A particle in a polyiamond of 35 triangles

·· ·· ·· ·· ▲A ▼B ▲C ▼D ·· ··
·· ▲E ▼F ▲G ▼H ▲I ▼J ·· ·· ··
▲K ▼L ▲M ▼N ▲O ▼P ▲Q ▼R ·· ··
▼S ▲T ▼U ▲V ▼W ▲X ▼Y ▲Z ▼a ▲b
▲c ▼d ▲e ▼f ▲g ▼h ·· ▼i ·· ··

These equilateral triangles of side 1 are joined along their common edges. Bound the lowest eigenvalue λ₁ of the continuum −∇² with hard walls. How much must be known about the higher levels?

Bounds are rounded outwards (lower ones down, upper ones up), and the tabulated levels μ are rounded down and Ritz values up. Gaps come from the printed bounds.

The area is 35√3/4, so Faber–Krahn gives λ₁ ≥ 1.198. Along the three lattice directions, chord lengths ℓ are at most (5, 5, 4) in U, V and W; (5, 4, 4) in M, N, O and P; (5, 5, 3) in T. Each chord costs at least π²/ℓ², |∇ψ|² is 2/3 of the three squared derivatives' sum, and no triangle, listed or not, has a smaller Σ1/ℓ² than the first, so λ₁ ≥ (2π²/3)(1/25 + 1/25 + 1/16) ≥ 0.9376.

Crouzeix–Raviart functions are linear on each triangle and match only at edge midpoints. Their lowest level μ obeys μu = 16u − 4s, where s sums u over the other edges of an edge's two triangles. By Collatz–Wielandt, the largest s/u for any positive u on the 42 inner edges bounds μ from below:

edge | u | s | s/u ≤
AB | 12 | 33 + 10 = 43 | 3.584
AH | 33 | 12 + 55 + 52 = 119 | 3.607
BC | 10 | 12 + 7 + 15 = 34 | 3.400
CD | 7 | 10 + 15 = 25 | 3.572
CJ | 15 | 10 + 7 + 37 = 54 | 3.600
EF | 20 | 31 + 41 = 72 | 3.600
EL | 31 | 20 + 30 + 61 = 111 | 3.581
FG | 41 | 20 + 55 + 74 = 149 | 3.635
GH | 55 | 33 + 41 + 74 + 52 = 200 | 3.637
GN | 74 | 41 + 55 + 83 + 91 = 270 | 3.649
HI | 52 | 33 + 55 + 37 + 65 = 190 | 3.654
IJ | 37 | 15 + 52 + 65 = 132 | 3.568
IP | 65 | 52 + 37 + 85 + 64 = 238 | 3.662
KL | 30 | 31 + 17 + 61 = 109 | 3.634
KS | 17 | 30 + 32 = 62 | 3.648
LM | 61 | 31 + 30 + 83 + 77 = 221 | 3.623
MN | 83 | 74 + 61 + 77 + 91 = 303 | 3.651
MU | 77 | 61 + 83 + 61 + 77 = 282 | 3.663
NO | 91 | 74 + 83 + 85 + 91 = 333 | 3.660
OP | 85 | 65 + 91 + 91 + 64 = 311 | 3.659
OW | 91 | 91 + 85 + 83 + 74 = 333 | 3.660
PQ | 64 | 65 + 85 + 32 + 52 = 234 | 3.657
QR | 32 | 64 + 52 = 116 | 3.625
QY | 52 | 64 + 32 + 56 + 38 = 190 | 3.654
ST | 32 | 17 + 61 + 37 = 115 | 3.594
TU | 61 | 77 + 32 + 37 + 77 = 223 | 3.656
Td | 37 | 32 + 61 + 17 + 24 = 134 | 3.622
UV | 77 | 77 + 61 + 83 + 61 = 282 | 3.663
VW | 83 | 91 + 77 + 61 + 74 = 303 | 3.651
Vf | 61 | 77 + 83 + 32 + 31 = 223 | 3.656
WX | 74 | 91 + 83 + 56 + 41 = 271 | 3.663
XY | 56 | 52 + 74 + 41 + 38 = 205 | 3.661
Xh | 41 | 74 + 56 + 20 = 150 | 3.659
YZ | 38 | 52 + 56 + 16 + 15 = 139 | 3.658
Za | 16 | 38 + 15 + 5 = 58 | 3.625
Zi | 15 | 38 + 16 = 54 | 3.600
ab | 5 | 16 | 3.200
cd | 17 | 37 + 24 = 61 | 3.589
de | 24 | 37 + 17 + 32 = 86 | 3.584
ef | 32 | 61 + 24 + 31 = 116 | 3.625
fg | 31 | 61 + 32 + 20 = 113 | 3.646
gh | 20 | 41 + 31 = 72 | 3.600

So μ ≥ 16 − 4×282/77 = 104/77, from MU and UV. Liu's bound 1/λ₁ ≤ 1/μ + (0.1893h)² allows for what such functions miss on triangles of side h. With h = 1 it gives λ₁ ≥ 1.288. From above, take a continuous piecewise linear ψ with these values on the lattice with h = 1/2, where dots lie on the wall:

                     ·   ·   ·   ·   ·
                   ·   2   2   1   ·
         ·   ·   ·   4   4   2   ·
       ·   4   7   8   8   4   ·
     ·   6  11  13  13   9   ·   ·   ·
   ·   6  12  16  17  14   8   3   ·
 ·   4  11  16  18  17  12   6   ·   ·   ·
   ·   6  12  16  16  13   8   3   1   0   ·
     ·   7  11  12  11   7   ·   1   ·   ·   ·
   ·   2   5   6   6   4   ·   ·   ·
 ·   ·   ·   ·   ·   ·   ·       ·

With Σψ² = 4547 and Σψψ′ = 12252 over neighbouring pairs, λ₁ ≤ 32(13641 − 12252)/(13641 + 12252) ≤ 1.717. On finer meshes, the same two methods give:

h | edges | μ | lower | upper | gap/upper | time
1/2 | 189 | 1.526 | 1.505 | 1.706 | 12% | 10 ms
1/4 | 798 | 1.5728 | 1.567 | 1.639 | 4.4% | 20 ms
1/8 | 3276 | 1.5907 | 1.589 | 1.617 | 1.7% | 60 ms
1/16 | 13272 | 1.5978 | 1.597 | 1.609 | 0.75% | 0.7 s (also bounding λ₂ to λ₅)

The finest mesh also proves λ₂ ≥ ρ = 3.69. For a normalized trial state u of energy Λ < ρ and a field σ with div σ = −Λu, let η² = ∫|σ − ∇u|². Lehmann–Goerisch gives 1/λ₁ ≤ 1/Λ + ρη²/(Λ²(ρ − Λ)).

degree | triangles | η² | lower | upper Λ | gap/upper | time
2 | 140 | 0.019 | 1.583 | 1.617 | 2.1% | 20 ms
4 | 140 | 0.00483 | 1.5972 | 1.6058 | 0.54% | 30 ms
2 | 268, graded | 0.0027 | 1.6004 | 1.6052 | 0.30% | 20 ms
4 | 396, graded | 2.3×10⁻⁵ | 1.602744 | 1.602785 | 0.0026% | 60 ms

Keep degree 4 without grading, whose lowest Ritz values are 1.6058, 3.714, 4.211 and 5.853. With n states, ρ must bound level n + 1 and exceed the n-th of these.

n | source of ρ | ρ | λ₁ ≥ | gap/1.6058
1 | two equal discs (Krahn–Szegő) | 2.39 | 1.591 | 0.92%
1 | h = 1/2 | 3.37 | 1.5965 | 0.58%
1 | h = 1/4 | 3.59 | 1.5970 | 0.55%
1 | h = 1/16 | 3.69 | 1.5972 | 0.54%
2 | h = 1/16 | 4.18 | 1.5978 | 0.50%
4 | h = 1/16 | 7.12 | 1.5995 | 0.39%